Local energies for atoms coupled to cavities on a triangle with a tail

The bonds ⟨ij⟩ are 1–2, 1–3, 2–3, 3–4. N bosonic excitations hop by −Σ t(bᵢ†bⱼ + bⱼ†bᵢ). On site 4 a two-level atom holds at most one, at energy δ, and elsewhere a cavity holds any number, at energy 0. Enclose the lowest eigenvalue E₀ for
  (a) N = 3; t = 2; δ = −3
  (b) N = 3; t = 1; δ = −4

Bounds are rounded outwards (lower ones down, upper ones up). Percentages come from the rounded numbers as printed.

(a) Use the symmetric wavefunction ψ of the N positions, labelled by the sites' occupations. A hop from a site with n bosons then carries a factor n. No off-diagonal element is positive, so by Perron–Frobenius some ground state is nonnegative and has every symmetry. Up to the site permutation (1 2), the amplitudes (with their weights) are ψ₁ on 3000 (2), ψ₂ on 2100 (6), ψ₃ on 2010 (6), ψ₄ on 2001 (6), ψ₅ on 1110 (6), ψ₆ on 1101 (6), ψ₇ on 1020 (6), ψ₈ on 1011 (12), ψ₉ on 0030 (1), ψ₁₀ on 0021 (3). The weight w counts the configurations that share an amplitude, times N!/Π nᵢ!. H is symmetric for the squared norm Σ wψ², and ⟨H⟩ = Σ wψ(Hψ)/Σ wψ². On the amplitudes, H acts as
  (Hψ)₁ = −6ψ₂ − 6ψ₃
  (Hψ)₂ = −2ψ₁ − 4ψ₂ − 2ψ₃ − 4ψ₅
  (Hψ)₃ = −2ψ₁ − 2ψ₂ − 2ψ₄ − 4ψ₅ − 4ψ₇
  (Hψ)₄ = −2ψ₃ − 3ψ₄ − 4ψ₆ − 4ψ₈
  (Hψ)₅ = −4ψ₂ − 4ψ₃ − 2ψ₆ − 4ψ₇
  (Hψ)₆ = −4ψ₄ − 2ψ₅ − 3ψ₆ − 4ψ₈
  (Hψ)₇ = −4ψ₃ − 4ψ₅ − 2ψ₇ − 4ψ₈ − 2ψ₉
  (Hψ)₈ = −2ψ₄ − 2ψ₆ − 2ψ₇ − 5ψ₈ − 2ψ₁₀
  (Hψ)₉ = −12ψ₇ − 6ψ₁₀
  (Hψ)₁₀ = −8ψ₈ − 2ψ₉ − 3ψ₁₀
The row sums are −12, −12, −14, −13, −14, −13, −16, −13, −18, −13, so E₀ ≥ −18 (Gershgorin).

For any positive ψ, the lowest level is a weighted average of the entry-by-entry ratios Hψ/ψ, as the overlap of ψ with that nonnegative ground state shows. So the least ratio is a lower bound (Barta), while ⟨H⟩ is an upper bound. ψ = (3, 3, 4, 4, 4, 4, 5, 4, 6, 4) gives Hψ = (−42, −42, −56, −52, −56, −52, −70, −54, −84, −56), with ratios −14, −14, −14, −13, −14, −13, −14, −13.5, −14, −14. The least gives E₀ ≥ −14, and ⟨H⟩ = (−252 − 756 − 1344 − 1248 − 1344 − 1248 − 2100 − 2592 − 504 − 672)/(18 + 54 + 96 + 96 + 96 + 96 + 150 + 192 + 36 + 48) = −670/49 ≤ −13.6734.

ψ = (39, 39, 50, 41, 50, 41, 62, 44, 75, 47) gives Hψ = (−534, −534, −686, −563, −686, −563, −850, −602, −1026, −643), with ratios of about −13.69, −13.69, −13.72, −13.73, −13.72, −13.73, −13.71, −13.68, −13.68, −13.68. The least gives E₀ ≥ −563/41 ≥ −13.7318, and ⟨H⟩ = (−41652 − 124956 − 205800 − 138498 − 205800 − 138498 − 316200 − 317856 − 76950 − 90663)/(3042 + 9126 + 15000 + 10086 + 15000 + 10086 + 23064 + 23232 + 5625 + 6627) ≤ −13.7058.

Hence −13.7318 ≤ E₀ ≤ −13.7058, a gap of 0.24% of the trial energy's depth below the best unsymmetrized configuration (at −3). Numerically (uncertified) E₀ ≈ −13.7059, so the lower bound has over 99% of the slack.

(b) Now
  (Hψ)₁ = −3ψ₂ − 3ψ₃
  (Hψ)₂ = −ψ₁ − 2ψ₂ − ψ₃ − 2ψ₅
  (Hψ)₃ = −ψ₁ − ψ₂ − ψ₄ − 2ψ₅ − 2ψ₇
  (Hψ)₄ = −ψ₃ − 4ψ₄ − 2ψ₆ − 2ψ₈
  (Hψ)₅ = −2ψ₂ − 2ψ₃ − ψ₆ − 2ψ₇
  (Hψ)₆ = −2ψ₄ − ψ₅ − 4ψ₆ − 2ψ₈
  (Hψ)₇ = −2ψ₃ − 2ψ₅ − ψ₇ − 2ψ₈ − ψ₉
  (Hψ)₈ = −ψ₄ − ψ₆ − ψ₇ − 5ψ₈ − ψ₁₀
  (Hψ)₉ = −6ψ₇ − 3ψ₁₀
  (Hψ)₁₀ = −4ψ₈ − ψ₉ − 4ψ₁₀
The row sums are −6, −6, −7, −9, −7, −9, −8, −9, −9, −9, so E₀ ≥ −9.

ψ = (4, 4, 7, 16, 7, 16, 11, 17, 14, 18) gives Hψ = (−33, −33, −60, −137, −60, −137, −87, −146, −120, −154), with ratios of about −8.25, −8.25, −8.57, −8.56, −8.57, −8.56, −7.91, −8.59, −8.57, −8.56. The least gives E₀ ≥ −146/17 ≥ −8.5883, and ⟨H⟩ = (−264 − 792 − 2520 − 13152 − 2520 − 13152 − 5742 − 29784 − 1680 − 8316)/(32 + 96 + 294 + 1536 + 294 + 1536 + 726 + 3468 + 196 + 972) ≤ −8.5160.

ψ = (16, 16, 29, 71, 29, 71, 43, 75, 58, 79) gives Hψ = (−135, −135, −247, −605, −247, −605, −367, −639, −495, −674), with ratios of about −8.44, −8.44, −8.52, −8.52, −8.52, −8.52, −8.53, −8.52, −8.53, −8.53. The least gives E₀ ≥ −367/43 ≥ −8.5349, and ⟨H⟩ = (−4320 − 12960 − 42978 − 257730 − 42978 − 257730 − 94686 − 575100 − 28710 − 159738)/(512 + 1536 + 5046 + 30246 + 5046 + 30246 + 11094 + 67500 + 3364 + 18723) ≤ −8.5217.

Hence −8.5349 ≤ E₀ ≤ −8.5217, a gap of 0.29% of the trial energy's depth below the best unsymmetrized configuration (at −4). Numerically E₀ ≈ −8.5218, so the lower bound has over 99% of the slack.